Do 3pσ and 3dπ cross in PH¹⁵⁺?

An electron in ℝ³ has H = −½Δ − 15/r_A − 1/r_B in atomic units, with A and B fixed R apart. In ξ = (r_A+r_B)/R and η = (r_B−r_A)/R, the level 3pσ has axial angular momentum m = 0, one node in ξ and one node in η, and 3dπ has m = 1, no node in ξ and one node in η (the names are those of the united atom). Are their energies E(R) ever equal?

Bounds are rounded outwards (lower ones down, upper ones up). The column "apart by at least" and the percentage come from the printed bounds.

3pσ starts from charge 16's 3p as −128/9 − (512/27)R². 2sσ and 3pσ never cross, so at large R they end at −225/8 (n = 2 on A) and −25/2 (n = 3 on A), 3pσ with parabolic numbers n₁ = 1, n₂ = 1. There it is about −25/2 − 1/R.
3dπ starts from charge 16's 3d as −128/9 − (256/189)R². 2pπ and 3dπ never cross, so at large R they end at −225/8 (n = 2 on A) and −25/2 (n = 3 on A), 3dπ with parabolic numbers n₁ = 0, n₂ = 1. There it is about −25/2 − 1/R − 3/(10R²).
These series put 3pσ lower at small R and 3dπ lower at large R.

With E = −2p²/R², 2r_Ar_B(H−E) is the sum of X = −∂(ξ²−1)∂ + m²/(ξ²−1) + p²(ξ²−1) − 16Rξ on ξ > 1 and Y = −∂(1−η²)∂ + m²/(1−η²) + p²(1−η²) − 14Rη on |η| < 1. 3pσ pairs X's second eigenvalue α with Y's second β, and 3dπ the lowest with the second. As α + β grows with p and vanishes at the level, a level is above a trial energy exactly when its α + β > 0 there. On Laguerre and Legendre series, X and Y are diagonal plus a sum of squares. Dropping the squares beyond a cut gives exact floors under α and β, and zeroing the coefficients beyond it gives ceilings.
At R = 0.25 and p = 0.67, 3pσ has α ≤ −2.834 and β ≤ 2.823, so α + β ≤ −0.011; 3dπ has α ≥ −6.34 and β ≥ 6.38, so α + β ≥ 0.04. So 3pσ < −2(0.67/0.25)² < 3dπ.
At R = 0.4 and p = 1.065, 3pσ has α ≥ −3.37 and β ≥ 3.39, so α + β ≥ 0.02; 3dπ has α ≤ −6.94 and β ≤ 6.92, so α + β ≤ −0.02. So 3dπ < −2(1.065/0.4)² < 3pσ.
Hence they cross between 0.25 and 0.4. At 0.4, cuts at N Laguerre and L Legendre terms give:
N | L | 3dπ | 3pσ | apart by at least | time
3 | 3 | [−16.8, −14.0] | [−16.6, −13.4] | overlap | 20 ms
3 | 5 | [−14.250, −14.239] | [−14.154, −14.109] | 0.085 | 20 ms
3 | 7 | [−14.241, −14.239] | [−14.112, −14.111] | 0.127 | 20 ms

Bisecting [0.25, 0.4], with cuts that enclose each level to 1/30 of their difference before rounding:
R | 3pσ | 3dπ | lower | N, L (each the larger of the two levels')
0.3 | [−14.312, −14.311] | [−14.268, −14.266] | 3pσ | 3, 6
0.35 | [−14.213, −14.212] | [−14.259, −14.258] | 3dπ | 3, 6
0.32 | [−14.2727, −14.2726] | [−14.2650, −14.2648] | 3pσ | 4, 7
0.34 | [−14.233, −14.232] | [−14.262, −14.260] | 3dπ | 3, 6
0.33 | [−14.253, −14.252] | [−14.264, −14.263] | 3dπ | 4, 7
0.325 | [−14.2627, −14.2626] | [−14.2641, −14.2640] | 3dπ | 5, 7
0.322 | [−14.2687, −14.2686] | [−14.2646, −14.2644] | 3pσ | 4, 7
0.324 | [−14.26469, −14.26467] | [−14.26420, −14.26419] | 3pσ | 5, 7
A crossing lies in [0.324, 0.325], a range of 0.31%. The product RE falls as R grows, by the virial theorem, so the energy there is between 0.325×(−14.263)/0.324 ≥ −14.308 and 0.324×(−14.264)/0.325 ≤ −14.220, using long cuts for 3pσ's floor at 0.325 and its ceiling at 0.324.

There, uncertified, 3pσ has kinetic energy 13.62, ⟨ξ⟩ = 2.40 and ⟨η⟩ = −0.06 in its eigenfunctions of X and Y, and 3dπ has 14.21, 3.06 and −0.04, so the slopes differ by 0.59/0.324 ≈ 1.8.

Since RE falls, on a stretch [x, y] the difference 3pσ − 3dπ is at least (y × 3pσ's floor at y − x × 3dπ's ceiling at x)/y:
on [0.785, 0.8], (0.785×13.87 − 0.8×13.55)/0.8 ≥ 0.0599;
on [0.77, 0.785], (0.77×13.88 − 0.785×13.56)/0.785 ≥ 0.0547;
on [0.756, 0.77], (0.756×13.9 − 0.77×13.58)/0.77 ≥ 0.0672;
on [0.742, 0.756], (0.742×13.92 − 0.756×13.59)/0.756 ≥ 0.0722;
on [0.728, 0.742], (0.728×13.93 − 0.742×13.61)/0.742 ≥ 0.0571;
on [0.714, 0.728], (0.714×13.95 − 0.728×13.62)/0.728 ≥ 0.0617;
on [0.701, 0.714], (0.701×13.96 − 0.714×13.64)/0.714 ≥ 0.0658;
on [0.4, 0.4014], (0.4×14.23 − 0.4014×14.11)/0.4014 ≥ 0.0703.
With 40 more such stretches, not shown, that excludes a crossing from 0.4 to 0.8.